The order of the low levels of two electrons on three charges 5/4 (isosceles triangle with apex angle 120°, R = 1.25 bohr)

Two electrons move in the continuum around fixed point charges: X(1) and X(3) are each a distance R from X(2), at an angle of 120°, where R = 1.25. In atomic units Ĥ = h₁ + h₂ + 1/r₁₂, with h = −∇²/2 − (5/4)/r_X(1) − (5/4)/r_X(2) − (5/4)/r_X(3). Energies omit the Coulomb energy among the centres, 2·(25/16)/1.25 + (25/16)/2.165 ≈ 3.222. The point group is C2v, with X(1) at (0, 1.08, −0.21), X(2) at (0, 0, 0.42) and X(3) at (0, −1.08, −0.21). Levels are numbered 1¹A₁, 2¹A₁, … in each sector. How much of their order can be proved?

Bounds are rounded outwards (lower ones down, upper ones up). Gaps come from the printed numbers.

The states of h below −0.33 are counted by the eigenvalues above 1 of its Birman–Schwinger kernel. Expanding that in 1518 Sturmians, with a bound on the rest, shows that eigenvalue number 31 is at most 0.967, so there are only 30: 13×a₁ + 7×b₂ + 7×b₁ + 3×a₂. Gaussian orbitals |i⟩ approximate those, and 6×a₁ + 3×b₂ + a₂ + 3×b₁ more allow for correlation. Bounds on their residuals prove h ≥ Σ eᵢ|i⟩⟨i| − 0.33(1 − P), where P projects on all 43. These are the main ones used below, with their radius about the centre of charge, their mean inverse distance from each kind of centre (which shows where they sit) and their e:

orbital | √⟨r²⟩ | ⟨1/r_X(1)⟩ | ⟨1/r_X(2)⟩ | e
1a₁ | 1.09 | 0.92 | 1.36 | −2.8179
1b₂ | 1.55 | 1.03 | 0.74 | −1.9530
2a₁ | 1.79 | 0.67 | 0.87 | −1.4603
1b₁ | 2.00 | 0.55 | 0.63 | −1.2960
3a₁ | 2.6 | 0.48 | 0.61 | −1.1021
4a₁ | 2.7 | 0.53 | 0.45 | −0.9101
2b₂ | 3.0 | 0.43 | 0.42 | −0.8126
1a₂ | 3.0 | 0.41 | 0.40 | −0.7850
3b₂ | 3.6 | 0.40 | 0.36 | −0.7793

Without repulsion a configuration has its bare energy, the sum of its e. A state with an electron outside P is only known to lie above −2.8179 − 0.33 = −3.1479, a ceiling on every bound from these orbitals. Bazley's projection restores part of the repulsion: by Cauchy–Schwarz, 1/r₁₂ is at least the operator that is (Q r₁₂ Q)⁻¹ on a set Q of configurations and 0 elsewhere, so that replacement lowers every level. Here Q holds all 1849 products, and the true Ĥ in the same space gives upper bounds (30 s). Each gap is relative to the level's distance below the one-electron ion at −2.816.

level | leading configuration (uncertified) | its bare energy | lower | upper | gap
1¹A₁ | (1a₁)² 95% | −2.8179 − 2.8179 = −5.6358 | −4.824 | −4.787 | 1.9%
1³B₂ | 1a₁ 1b₂ 98% | −2.8179 − 1.9530 = −4.7709 | −4.240 | −4.230 | 0.71%
1¹B₂ | 1a₁ 1b₂ 93% | −2.8179 − 1.9530 = −4.7709 | −3.990 | −3.949 | 3.6%
1³A₁ | 1a₁ 2a₁ 96% | −2.8179 − 1.4603 = −4.2782 | −3.760 | −3.750 | 1.1%
2¹A₁ | 1a₁ 2a₁ 84% | −2.8179 − 1.4603 = −4.2782 | −3.643 | −3.616 | 3.4%
1³B₁ | 1a₁ 1b₁ 95% | −2.8179 − 1.2960 = −4.1139 | −3.631 | −3.623 | 0.99%
1¹B₁ | 1a₁ 1b₁ 89% | −2.8179 − 1.2960 = −4.1139 | −3.563 | −3.546 | 2.3%
2³A₁ | 1a₁ 3a₁ 92% | −2.8179 − 1.1021 = −3.9200 | −3.517 | −3.510 | 1.0%
3¹A₁ | 1a₁ 3a₁ 79% | −2.8179 − 1.1021 = −3.9200 | −3.466 | −3.447 | 3.0%
4¹A₁ | 1a₁ 4a₁ 59% | −2.8179 − 0.9101 = −3.7280 | −3.378 | −3.367 | 2.0%
3³A₁ | 1a₁ 4a₁ 85% | −2.8179 − 0.9101 = −3.7280 | −3.332 | −3.322 | 2.0%
2³B₂ | 1a₁ 3b₂ 64% | −2.8179 − 0.7793 = −3.5972 | −3.306 | −3.297 | 1.9%
2¹B₂ | 1a₁ 2b₂ 57% | −2.8179 − 0.8126 = −3.6305 | −3.290 | −3.277 | 2.8%
3³B₂ | 1a₁ 2b₂ 60% | −2.8179 − 0.8126 = −3.6305 | −3.268 | −3.258 | 2.3%
3¹B₂ | 1a₁ 3b₂ 54% | −2.8179 − 0.7793 = −3.5972 | −3.264 | −3.251 | 3.0%
1³A₂ | 1a₁ 1a₂ 87% | −2.8179 − 0.7850 = −3.6029 | −3.259 | −3.249 | 2.3%
1¹A₂ | 1a₁ 1a₂ 85% | −2.8179 − 0.7850 = −3.6029 | −3.258 | −3.248 | 2.3%

The same calculation puts every other level at −3.225 or above, so exactly 9·1 + 8·3 = 33 states lie lower, counting each level's spin and spatial degeneracy. The proved order is 1¹A₁ < 1³B₂ < 1¹B₂ < 1³A₁ < {2¹A₁, 1³B₁} < 1¹B₁ < 2³A₁ < 3¹A₁ < 4¹A₁ < 3³A₁ < 2³B₂ < 2¹B₂ < {3³B₂, 3¹B₂, 1³A₂, 1¹A₂}, with overlapping enclosures in braces. Repulsion puts 2³B₂ below 3³B₂, although 1a₁ 3b₂ starts 0.0333 above 1a₁ 2b₂.

Separate Temple–Lehmann bounds with correlated Gaussians narrow 1¹A₁ to [−4.79076749, −4.79076273], 1³B₂ to [−4.23110822, −4.23110055], 1¹B₂ to [−3.9537519, −3.9537356], 2¹A₁ to [−3.6219, −3.6203], 3¹A₁ to [−3.4517, −3.4499] and 4¹A₁ to [−3.3730, −3.3688]. That sharpens the order to 1¹A₁ < 1³B₂ < 1¹B₂ < 1³A₁ < 1³B₁ < 2¹A₁ < 1¹B₁ < 2³A₁ < 3¹A₁ < 4¹A₁ < 3³A₁ < 2³B₂ < 2¹B₂ < {3³B₂, 3¹B₂, 1³A₂, 1¹A₂}.

Where one configuration makes up at least half of both a triplet and a singlet of the same symmetry, the best of these enclosures test Hund's rule. The means are those of the pure configuration in each spin:

configuration | levels | ⟨r₁₂⟩ | ⟨1/r₁₂⟩ | singlet − triplet | lower level
1a₁ 1b₂ | 1³B₂, 1¹B₂ | 2.05, 1.44 | 0.558, 0.919 | [0.27734865, 0.27737262] | triplet
1a₁ 2a₁ | 1³A₁, 2¹A₁ | 2.09, 1.76 | 0.556, 0.783 | [0.1281, 0.1397] | triplet
1a₁ 1b₁ | 1³B₁, 1¹B₁ | 2.24, 1.98 | 0.522, 0.656 | [0.060, 0.085] | triplet
1a₁ 3a₁ | 2³A₁, 3¹A₁ | 2.64, 2.55 | 0.446, 0.564 | [0.0583, 0.0671] | triplet
1a₁ 4a₁ | 3³A₁, 4¹A₁ | 2.73, 2.70 | 0.436, 0.482 | [−0.0510, −0.0368] | singlet
1a₁ 3b₂ | 2³B₂, 3¹B₂ | 3.55, 3.53 | 0.337, 0.377 | [0.033, 0.055] | triplet
1a₁ 2b₂ | 3³B₂, 2¹B₂ | 2.98, 2.96 | 0.398, 0.425 | [−0.032, −0.009] | singlet
1a₁ 1a₂ | 1³A₂, 1¹A₂ | 3.01, 2.99 | 0.392, 0.413 | [−0.009, 0.011] | undecided